Three neutrons in the 0j15/2 shell with a Gaussian force: bounds on the lowest I = 15/2 level

Three neutrons occupy one j = 15/2 orbit, a finite basis of 16 states. In MeV,
H = −2 n₀ − 1.66 n₂ − 1.09 n₄ − 0.54 n₆ − 0.12 n₈ + 0.23 n₁₀ + 0.64 n₁₂ + 1.48 n₁₄,
where n_J counts the pairs of angular momentum J = 0, 2, …, 14. The pair energies come, scaled and rounded, from an attraction ∝ exp(−r²/μ²) in even partial waves, and a repulsion half as strong in odd ones, with μ = 2 in units of the oscillator length. Bound E, the lowest of the three levels with total spin I = 15/2.

Bounds are rounded outwards (lower ones down, upper ones up), and the certificate's collected terms down. Gaps and percentages come from the printed numbers.

⟨H⟩ depends only on the mean n_J ≥ 0, so minimizing it under any conditions that every state obeys bounds E from below. There are 3·2/2 = 3 pairs, so E ≥ 3·(−2) = −6. Written as a sum over pairs, I² fixes X = 6 n₂ + 20 n₄ + 42 n₆ + 72 n₈ + 110 n₁₀ + 156 n₁₂ + 210 n₁₄ at I(I + 1) + 3·1·j(j + 1) = 255/4 + 765/4 = 255. These sum rules give −1.78, at n₀ = 25/14 and n₁₄ = 17/14.

The square of the rank-k multipole operator (k = 2, …, 15) can't be negative. Recoupled into pairs, it is G_k = 3 + 2 Σ R_k(J) n_J ≥ 0, with R_k(J) = −16{15/2 15/2 J; 15/2 15/2 k} (a 6j symbol). With v particles unpaired (the seniority), the quasi-spin Casimir gives n₀ = (3 − v)(15 − v)/32. The levels divide into 1 with v = 1 and 2 with v = 3, so n₀ ≤ 7/8.

Of these 15 inequalities the minimum violates eight. Each step imposes the violated one that raises the bound most. Only the closest runners-up are named, and bounds come from the unrounded minima.
1. G₃ = 3 − (881790 n₀ + 642694 n₂ + 194470 n₄ − 236642 n₆ − 400722 n₈ − 164970 n₁₀ + 294294 n₁₂ + 248430 n₁₄)/440895 is −1.26 there. Imposing G₃ ≥ 0 gives E ≥ −1.48, at n₀ ≈ 1.196, n₁₀ ≈ 0.5729 and n₁₂ ≈ 1.231. In its place, n₀ ≤ 7/8 would give −1.57, G₇ (which was −0.98) would give −1.66 and G₁₅ (which was −0.57) would give −1.72.
2. Imposing n₀ ≤ 7/8 gives E ≥ −1.44, at n₀ = 7/8, n₂ ≈ 0.374, n₁₀ ≈ 0.445 and n₁₂ ≈ 1.31. In its place, G₉ (which was −0.16) would give −1.47.
Now all 15 hold. For a certificate, subtract the conditions with rounded multipliers, collect terms, and give all 3 pairs the lowest coefficient:
H ≥ H − 0.23 G₃ − 0.131 (7/8 − n₀) − 0.0141 (X − 255)
≥ 2.790 − 1.409 n₀ − 1.410 n₂ − 1.271 n₄ − 1.256 n₆ − 1.345 n₈ − 1.408 n₁₀ − 1.407 n₁₂ − 1.352 n₁₄
≥ 2.790 − 3·1.410 ≥ −1.44.
Leaving out one group at a time, the linear program falls to −1.57 without the odd-rank G_k and to −1.47 without seniority, and can spare the even-rank G_k.

Trial states in this sector bound E from above. The one of seniority 1, with n_J ≈ 0.88, 0.09, 0.16, 0.23, 0.30, 0.38, 0.45, 0.52, gives E ≤ −1.09. One of greatest G₂, with n_J ≈ 0.50, 0.03, 0.86, 0.54, 0.06, 0.003, 0.003, 1.00, gives E ≤ −0.80. The best I = 15/2 vector in 19 determinants (4 ms), with n_J ≈ 0.82, 0.20, 0.02, 0.11, 0.32, 0.60, 0.66, 0.27, gives E ≤ −1.12. The best vector's excess of 0.32 MeV over −1.44 comes from the certificate's terms (multiplier times value in the unrounded state), led by 0.23·1.05 for G₃ (75%), 0.065·0.320 for n₈ (7%), 0.154·0.115 for n₆ (6%), 0.058·0.271 for n₁₄ (5%) and 0.131·0.0567 for (7/8 − n₀) (2%). The other 5% is rounding and smaller terms.

For O of the form a†a†a† (T1) or a†a†a (T2), the three-body terms of O†O + OO† ≥ 0 cancel, which leaves 40 matrix conditions on the n_J, of size ≤ 8. Step 2 violates four, above all T2 at rank 9/2. That one implies −61 n₀ − 30 n₂ + 44 n₄ + 92 n₆ + 142 n₈ + 98 n₁₀ + 2 n₁₂ + 23 n₁₄ ≥ 0, where step 2 has −18, and this cut alone gives −1.40. With all 40, a minimum (uncertified) has n_J ≈ 0.88, 0.44, 0.00, 0.00, 0.00, 0.62, 0.73, 0.34.
conditions | E ≥ | gap | time
sum rules | −1.78 | 33% | <1 ms
linear program | −1.44 | 16% | <1 ms
+ T1 | −1.44 | 16% | 20 ms
+ T2 | −1.38 | 13% | 60 ms
Gaps to the upper bound are shares of the 1.98 MeV of binding below 0.86, the mean energy of all states. So −1.38 ≤ E ≤ −1.12 MeV, with the lower bound from the T2 row, whose own certificate isn't printed.

Adding ⟨H⟩ ≤ −1.12 and extremizing each n_J encloses its mean in the true lowest state.
J | linear program | + T1, T2
0 | 0.00 to 0.88 | 0.00 to 0.88
2 | 0.00 to 1.73 | 0.00 to 1.46
4 | 0.00 to 1.14 | 0.00 to 1.05
6 | 0.00 to 0.78 | 0.00 to 0.74
8 | 0.00 to 0.84 | 0.00 to 0.84
10 | 0.00 to 1.50 | 0.00 to 1.48
12 | 0.00 to 1.57 | 0.00 to 1.51
14 | 0.00 to 1.14 | 0.00 to 1.12